Two electrons in an elliptic quantum dot in a magnetic field

Two electrons in a trap with frequencies 1 and 1.8, and a magnetic field of cyclotron frequency 1, have the relative Hamiltonian H = p² + ¼[1.25x² + 3.49y²] − 0.5L + λ/r on ℝ², in oscillator units, with λ = 6 and L the angular momentum. E₁ ≤ E₂ ≤ … are its triplet levels that are odd under inversion.

Bounds, including ρ, are rounded outwards (lower ones down, upper ones up), and the starting bound on E₁₀ is lowered by a further 0.001. Gaps come from the printed numbers.

At λ = 0 the modes have frequencies ½[√(2.8² + 1²) ∓ √(0.8² + 1²)], so the levels 0.846294(i + ½) + 2.126919(j + ½), with i + j odd, begin with 2.3329 at (1, 0), 3.6135 at (0, 1), 4.0255 at (3, 0), 5.3061 at (2, 1), 5.7181 at (5, 0), 6.5867 at (1, 2), 6.9987 at (4, 1), 7.4107 at (7, 0), 7.8674 at (0, 3) and 8.2793 at (3, 2). The tangent 6/r ≥ 9/2.48 − 3r²/2.48³ takes 0.7867 off each squared trap frequency, leaving modes 0.3857 and 1.8756. So E₁ ≥ 5.145 from 3.6290 + 1.5 × 0.3857 + 0.5 × 1.8756 and E₂ ≥ 5.916 from 3.6290 + 3.5 × 0.3857 + 0.5 × 1.8756.

Trial functions are rᵏ exp(ilθ) exp(−0.35r²), with θ the angle from the x axis and |l| ≤ k ≤ D. H sends rᵏ to (l² − k²)rᵏ⁻² + λrᵏ⁻¹ + (1.4k + 1.4 − 0.5l)rᵏ + (0.3825 − 0.56 cos²θ)rᵏ⁺², and between l = −1, 1 and 3, cos²θ has diagonal 1/2, 1/2, 1/2 and couplings 1/4 and 1/4.

Levels rise with λ, and if Eₙ₊₁ ≥ ρ, a state with mean η < ρ and variance σ² proves Eₙ ≥ η − σ²/(ρ − η). So start from E₁₀ ≥ 8.278, and raise λ while the Ritz value of E₉ (D = 28) stays under that.
λ | Ritz values just below η | η − σ²/(ρ − η) | from here on
0.6 | 5.96, 6.95, 7.28, 7.62 | 8.1927 − (4.2×10⁻¹³)/(8.278 − 8.1927) | E₉ ≥ 8.192
2 | 6.36, 6.53, 7.73, 7.91 | 8.1076 − (2.2×10⁻⁸)/(8.192 − 8.1076) | E₈ ≥ 8.107
2.3 | 5.28, 6.51, 6.65, 7.88 | 8.0414 − (1.9×10⁻⁹)/(8.107 − 8.0414) | E₇ ≥ 8.041
2.5 | 5.22, 5.40, 6.60, 6.73 | 7.9788 − (1.2×10⁻¹¹)/(8.041 − 7.9788) | E₆ ≥ 7.978
5.2 | 5.26, 6.44, 6.99, 7.73 | 7.9091 − (2.3×10⁻¹⁰)/(7.978 − 7.9091) | E₅ ≥ 7.909
5.5 | 5.39, 6.56, 7.15 | 7.85205 − (1.00×10⁻⁹)/(7.909 − 7.85205) | E₄ ≥ 7.852

At λ = 6, take ρ = 7.852. On the lowest three Ritz vectors, each negative eigenvalue μ of H − ρ against (H − ρ)² gives one of Lehmann's lower bounds ρ + 1/μ, from E₃ down. E₁'s gap is relative to its Coulomb shift 3.28.
D | functions | E₃ | E₂ | E₁ | σ² for E₁ | gap | time
4 | 12 | [6.96, 7.59] | [5.84, 7.30] | [4.26, 5.72] | 0.25 | 45% | 8 ms
6 | 24 | [7.30, 7.45] | [6.47, 6.94] | [5.584, 5.633] | 0.067 | 1.5% | 10 ms
8 | 40 | [7.363, 7.420] | [6.67, 6.82] | [5.6104, 5.6171] | 0.013 | 0.20% | 20 ms
12 | 84 | [7.4049, 7.4106] | [6.7716, 6.7766] | [5.614670, 5.614757] | 0.00019 | 0.0027% | 50 ms
16 | 144 | [7.41006, 7.41020] | [6.775850, 6.775918] | [5.61473533, 5.61473599] | 1.5×10⁻⁶ | 2.0×10⁻⁵% | 80 ms
24 | 312 | [7.410185483, 7.410185493] | [6.775911102, 6.775911107] | [5.614735874, 5.614735875] | 3.3×10⁻¹¹ | 3.0×10⁻⁸% | 0.21 s
For E₁ alone, ρ = 5.916 would have served too. E₁'s trial state has weights 0.0001, 0.0052, 0.1176, 0.5847, 0.2454, 0.0419, 0.0047, 0.0004 in l = −5, −3, −1, 1, 3, 5, 7, 9, and under 0.0001 in each other l.